Anticommutation bounds for the Kitaev–Heisenberg model on a pair of 5-rings joined through a linking site

With Pauli matrices X, Y, Z on 11 sites, H is the sum of
−3XᵢXⱼ − YᵢYⱼ − ZᵢZⱼ on i–j = 1–11, 2–3, 4–5, 6–10, 7–8
−XᵢXⱼ − 3YᵢYⱼ − ZᵢZⱼ on i–j = 1–5, 6–11, 8–9
−XᵢXⱼ − YᵢYⱼ − 3ZᵢZⱼ on i–j = 1–2, 3–4, 6–7, 9–10
Bound its lowest eigenvalue E₀.

Bounds, including those on the stars' eigenvalues, are rounded outwards (lower ones down, upper ones up). Percentages come from the printed bounds.

The 36 terms alone give E₀ ≥ −12×3 − 24×1 = −60. If strings P anticommute in pairs, (Σ cP)² = Σ c². Split H into such groups, and add up their minima:
  −3X₁X₁₁ − 3Y₁Y₅ − 3Z₁Z₂ ≥ −√27
  −Y₁Y₁₁ − Z₆Z₁₁ ≥ −√2
  −Z₁Z₁₁ − X₁X₅ − Y₁Y₂ ≥ −√3
  −3X₂X₃ − 3Z₃Z₄ ≥ −√18
  −Y₂Y₃ − X₁X₂ ≥ −√2
  −Z₂Z₃ ≥ −1
  −3X₄X₅ − Y₃Y₄ ≥ −√10
  −Y₄Y₅ − Z₁Z₅ ≥ −√2
  −Z₄Z₅ − X₃X₄ ≥ −√2
  −3X₆X₁₀ − 3Y₆Y₁₁ − 3Z₆Z₇ ≥ −√27
  −Y₆Y₁₀ − X₉X₁₀ ≥ −√2
  −Z₆Z₁₀ − X₆X₁₁ − Y₆Y₇ ≥ −√3
  −3X₇X₈ − Z₈Z₉ ≥ −√10
  −Y₇Y₈ − X₆X₇ ≥ −√2
  −Z₇Z₈ ≥ −1
  −X₈X₉ − Y₉Y₁₀ ≥ −√2
  −3Y₈Y₉ − 3Z₉Z₁₀ ≥ −√18
So E₀ ≥ −2×√27 − 7×√2 − 2×√3 − 2×√18 − 2×1 − 2×√10 ≥ −40.566.

Halving some terms between two groups does better:
  −3X₁X₁₁ − 3Y₁Y₅ − 3Z₁Z₂ ≥ −√27
  −Y₁Y₁₁ − Z₁Z₅ − X₁X₂ ≥ −√3
  −Z₁Z₁₁ − X₁X₅ − Y₁Y₂ ≥ −√3
  −3X₂X₃ − 1.5Z₃Z₄ ≥ −√11.25
  −Y₂Y₃ − 0.5X₃X₄ ≥ −√1.25
  −Z₂Z₃ − 0.5Y₃Y₄ ≥ −√1.25
  −3X₄X₅ − 1.5Z₃Z₄ ≥ −√11.25
  −Y₄Y₅ − 0.5X₃X₄ ≥ −√1.25
  −Z₄Z₅ − 0.5Y₃Y₄ ≥ −√1.25
  −3X₆X₁₀ − 3Y₆Y₁₁ − 3Z₆Z₇ ≥ −√27
  −Y₆Y₁₀ − Z₆Z₁₁ − X₆X₇ ≥ −√3
  −Z₆Z₁₀ − X₆X₁₁ − Y₆Y₇ ≥ −√3
  −3X₇X₈ − 1.5Y₈Y₉ ≥ −√11.25
  −Y₇Y₈ − 0.5Z₈Z₉ ≥ −√1.25
  −Z₇Z₈ − 0.5X₈X₉ ≥ −√1.25
  −0.5X₈X₉ − Y₉Y₁₀ ≥ −√1.25
  −1.5Y₈Y₉ − 3Z₉Z₁₀ ≥ −√11.25
  −0.5Z₈Z₉ − X₉X₁₀ ≥ −√1.25
So E₀ ≥ −2×√27 − 4×√3 − 4×√11.25 − 8×√1.25 ≥ −39.682.

Or split H into stars, each with half of each of one site's bonds. Their lowest eigenvalues are at least −3.062 for {1,6} and −2.373 for {2,3,4,5,7…11}, so E₀ ≥ −27.481.

From above, take a stabilizer state with X₁X₁₁ = X₂X₃ = X₄X₅ = X₆X₁₀ = X₇X₈ = X₁X₅ = X₆X₁₁ = X₈X₉ = X₁X₂ = X₆X₇ = +1. Then X₃X₄ = X₂X₃·X₄X₅·X₁X₅·X₁X₂ = +1 and X₉X₁₀ = X₆X₁₀·X₇X₈·X₈X₉·X₆X₇ = +1. The other 24 terms average 0, as each anticommutes with one of these (Y₁Y₁₁ with X₁X₅, Z₁Z₁₁ with X₁X₅, Y₂Y₃ with X₁X₂, Z₂Z₃ with X₁X₂, Y₄Y₅ with X₁X₅, Z₄Z₅ with X₁X₅, Y₆Y₁₀ with X₆X₁₁, Z₆Z₁₀ with X₆X₁₁, …). So E₀ ≤ −5×3 − 7×1 = −22.

A Lanczos vector on 2048 states certifies E₀ ≤ −24.54277. Relative to that upper bound, the groups are 62% off, the stars 12% and the stabilizer state 10%. A moment bound minimizes ⟨H⟩ requiring only ⟨O†O⟩ ≥ 0, for O in the span of 1 and:
  the 33 single Paulis (165 moments after symmetry): no gain over −60
  the 36 terms, knowing only which anticommute (Lovász): E₀ ≥ −38.951, 59% off
  the terms, with their true products (540 moments, 0.2 s): E₀ ≥ −26.725, 8.9% off
  + all strings on a site or bond (1236 moments, 0.7 s): E₀ ≥ −25.791, 5.1% off
  + products of touching terms (4887 moments, 32 s): E₀ ≥ −24.594, 0.21% off

Uncertified means of each type of term:
term | Lovász | last relaxation | a ground state
XX on 1–11, 2–3, 4–5, … | 0.728 | 0.824 | 0.848
YY on 1–11, 2–3, 4–5, … | 0.728 | −0.015 | −0.032
ZZ on 1–11, 2–3, 4–5, … | 0.728 | 0.092 | 0.083
XX on 1–5, 6–11, 8–9 | 0.591 | 0.821 | 0.891
YY on 1–5, 6–11, 8–9 | 0.591 | 0.364 | 0.339
ZZ on 1–5, 6–11, 8–9 | 0.591 | −0.269 | −0.307
XX on 1–2, 3–4, 6–7, … | 0.595 | 0.866 | 0.929
YY on 1–2, 3–4, 6–7, … | 0.595 | −0.340 | −0.367
ZZ on 1–2, 3–4, 6–7, … | 0.595 | 0.401 | 0.376